Six pairs in 12 random-matrix levels, with two bands

A grain has 12 twofold levels at ε₁, …, ε₁₂ = 0, 0.7, 1.7, 1.9, 4.1, 4.2, 5.2, 6.6, 7.4, 8.7, 9.6, 11. With b_i† creating a pair in level i and n_i = b_i†b_i = 0 or 1, H = Σ 2ε_i n_i − Σ G_ij b_i†b_j, where G_ij = 0.8 among odd levels, 0.4 among even ones and 0.1 between the two. Bound the lowest energy E of 12 electrons that are all paired (924 states).

Bounds are rounded outwards (lower ones down, upper ones up). Gaps come from the printed numbers.

The best single filling of six levels gives E ≤ 25.2 − 3.6 = 21.6. Second-order perturbation theory lowers that by 0.8²/2.2 + 0.8²/6.6 + 0.8²/7 + 0.8²/10.4 + … (36 terms) ≈ 0.926, to 20.674, which the bounds below show to be over E. ⟨H⟩ is linear in the positive matrix P_ij = ⟨b_i†b_j⟩ of trace 6, and a single pair's energies are ≥ −1.39, 0.86, 2.55, 3.42, …, so E ≥ 6·(−1.39) = −8.34. Yang's cap of 6·7/12 = 7/2 on P's eigenvalues gives E ≥ (7/2)·(−1.39) + (5/2)·0.86 ≥ −2.72.

Projected BCS gives E ≤ 20.407 and diagonalization gives E ≤ 20.251, a gain of 1.349 on the single filling, and gaps are shares of that. Minimizing ⟨H⟩ under more and more conditions that every state obeys (⪰ 0 marks a Gram matrix) gives lower bounds:
(1) P ⪰ 0, ⟨n_i⟩ ≤ 1 and Σ⟨n_i⟩ = 6 (78 moments, 30 ms): E ≥ 7.328, gap 958%. This optimum has |P(1,2)| = 1.00, above √((1 − ⟨n₁⟩)(1 − ⟨n₂⟩)) = √((1 − 1.00)(1 − 1.00)), which (2) forbids.
(2) Holes, ⟨b_i b_j†⟩ ⪰ 0 (78 moments, 30 ms): E ≥ 20.061, gap 14%.
(3) Positive density matrices for all 66 sets of two levels (144 moments, 0.2 s): E ≥ 20.061, no gain to these digits.
(4) ⟨n_i n_j⟩ ⪰ 0 and Σ_j ⟨n_i n_j⟩ = 6⟨n_i⟩ (144 moments, 0.2 s): E ≥ 20.163, gap 6.5%. This optimum violates (5), with the eigenvalue −0.017 at k = 5.
(5) The 24 matrices ⟨m b_i†b_j + (1 − m) b_j b_i†⟩ ⪰ 0, with m = n_k or 1 − n_k and i, j ≠ k (144 moments, 0.3 s): E ≥ 20.180, gap 5.3%.
(6) Both halves of (5) separately, with Σ_(k≠i,j) ⟨n_k b_i†b_j⟩ = 5 P_ij for i ≠ j (804 moments, 0.8 s): E ≥ 20.212, gap 2.9%.
At (5), dropping (2) gives 20.132, (3) gives 20.061 and (4) gives 20.171.

Some of the moments at some of these optima (uncertified), beside the trial states':
optimum | (1) | (2) | (4) | (6) | projected BCS | diagonalization
⟨n₁⟩ | 1.00 | 0.97 | 0.97 | 0.97 | 0.98 | 0.98
⟨n₃⟩ | 1.00 | 0.94 | 0.95 | 0.95 | 0.95 | 0.96
⟨n₄⟩ | 1.00 | 0.99 | 0.99 | 0.99 | 1.00 | 0.99
⟨n₅⟩ | 1.00 | 0.73 | 0.80 | 0.80 | 0.82 | 0.81
⟨n₆⟩ | 0.22 | 0.95 | 0.94 | 0.96 | 0.97 | 0.97
⟨n₇⟩ | 0.49 | 0.27 | 0.22 | 0.22 | 0.20 | 0.21
⟨n₈⟩ | 0.04 | 0.02 | 0.03 | 0.02 | 0.01 | 0.02
⟨n₉⟩ | 0.15 | 0.10 | 0.06 | 0.06 | 0.05 | 0.05
⟨n₁₀⟩ | 0.02 | 0.01 | 0.01 | 0.01 | 0.002 | 0.01
⟨n₁₂⟩ | 0.01 | 0.004 | 0.004 | 0.003 | 0.001 | 0.003
P(6,1) | 0.47 | 0.04 | 0.03 | 0.03 | 0.03 | 0.02
P(6,5) | 0.47 | 0.11 | 0.09 | 0.07 | 0.07 | 0.06
P(6,7) | 0.33 | 0.16 | 0.16 | 0.13 | 0.13 | 0.11
P(6,8) | 0.09 | 0.11 | 0.12 | 0.11 | 0.03 | 0.10
P(6,12) | 0.04 | 0.04 | 0.04 | 0.04 | 0.01 | 0.04
P's top eigenvalue | 6.00 | 1.49 | 1.38 | 1.33 | 1.31 | 1.30

In all, E is 20.212 to 20.251, with the lower bound from step (6), whose own certificate isn't printed. Other sectors are bounded by separate runs of step (6) and of the trial states. A single electron added to level 7 blocks it and brings ε = 5.2, for an energy of 26.206 to 26.212, while 6 pairs have 20.212 to 20.251 and 7 have 30.189 to 30.211. The first minus the mean of the other two, an odd–even difference, is 0.975 to 1.012, so an unpaired electron in this level costs energy.